Frustrating spins 1 on a centred octahedron

All 7 sites have spin s = 1. H = Σ J Sᵢ·Sⱼ over 18 bonds:
J = 3 on 1–3, 1–5, 2–3, 2–5, 3–4, 3–6, 4–5, 5–6
J = 2 on 3–7, 5–7
J = x on 1–2, 1–4, 1–7, 2–6, 2–7, 4–6, 4–7, 6–7
As x rises from 0, bound the first point x* at which the ground state's total spin changes.

Bounds are rounded outwards (lower ones down, upper ones up), and the intercepts and slopes of the states' lines are rounded up. Percentages come from the printed bounds.

Write H = A + xB. For x ≤ 0, Lieb–Mattis applies to the sublattices {1,2,4,6,7} and {3,5}, of spins 5×1 = 5 and 2×1 = 2, so S = 3. Let E be the lowest energy with S = 3, and F that of the other 7 sectors. Certified diagonalization (<0.1 s) gives, at x = 0:
S | multiplets | energy ≥ | slope ⟨B⟩ ≤
0 | 36 | −20.001 | −3.999
1 | 91 | −26.001 | −0.999
2 | 105 | −29.624 | 2.952
3 | 84 | −33.691 | 7.965
4 | 49 | −22.565 | 7.940
5 | 21 | −8.593 | 7.934
6 | 6 | 8.254 | 7.953
The one sector left out has energy ≥ 27.999.

Split B into solvable pieces, with S(…) summing spins:
  0.5 S(1,6)·S(2,4) ≥ −0.5×2×(2 + 1) = −3
  0.25 S(1,2,7)² ≥ 0; likewise S(1,4,7)², S(2,6,7)² and S(4,6,7)²
Pairs in several pieces get their full J: 2×0.5 = 1 on 1–2, 1–7 (and pairs equivalent by symmetry). Subtract the squares' s(s+1) terms, 3×2 = 6. So B ≥ −3 − 6 = −9. By Weyl, F ≥ −29.624 − 9x while E's state at x = 0 gives E ≤ −33.69 + 7.965x, so x* ≥ 4.066/16.965 ≥ 0.239.

E and F are concave, so they lie above their chords and below their states' lines ⟨A⟩ + x⟨B⟩. The spin holds while one of E's lines is under F's chords, and has changed once one of F's lines is under E's chords. A coarse scan first finds the spin changed at x = 1, so start there.
x = 1: E ≥ −25.749 with line −33.654 + 7.907x, and F ≥ −27.001 (S = 1) with line −25.999 − 0.999x.
  −33.654 + 7.907x minus F's chord is −4.03 at 0 and 1.254 at 1, so x* ≥ 1×4.03/5.284 ≥ 0.762.
  S = 2's line from x = 0, −29.623 + 2.952x, minus E's chord is 4.068 at 0 and −0.922 at 1, so x* ≤ 1×4.068/4.99 ≤ 0.816.
x = 0.8: E ≥ −27.332 with line −33.672 + 7.927x, and F ≥ −27.28 (S = 2) with line −29.599 + 2.9x.
  [0, 0.8] is safe: at worst, at 0.8, −27.330 < −27.280.
  −33.672 + 7.927x minus F's chord is −0.0504 at 0.8 and 1.256 at 1, so x* ≥ 0.8 + 0.2×0.0504/1.3064 ≥ 0.8077.
  −29.599 + 2.9x minus E's chord is 0.053 at 0.8 and −0.95 at 1, so x* ≤ 0.8 + 0.2×0.053/1.003 ≤ 0.8106.
x = 0.812: E ≥ −27.2364 with line −33.6716 + 7.9253x, and F ≥ −27.2444 (S = 2) with line −29.5979 + 2.8986x.
  −33.6716 + 7.9253x minus F's chord is −0.05136 at 0.8 and 0.0081436 at 0.812, so x* ≥ 0.8 + 0.012×0.05136/0.0595036 ≥ 0.8103.
  −29.5979 + 2.8986x minus E's chord is 0.05298 at 0.8 and −0.0078368 at 0.812, so x* ≤ 0.8 + 0.012×0.05298/0.0608168 ≤ 0.8105.

So 0.8103 ≤ x* ≤ 0.8105. The width is 0.025% of the lower end, and Weyl's bound reached 29% of that end. To first order in x, S = 2 would cross at (−29.624 + 33.691)/(7.965 − 2.952) ≈ 0.811. Classical spins start to cant near 0.857. Further diagonalization finds a ground state with S = 2 at x = 0.813; S = 1 at x = 1; S = 0 or 1 (tied to rounding) at x = 2; S = 0 at x = 3 and 4; S = 1 at x = 6 and 10; S = 2 at x = 20.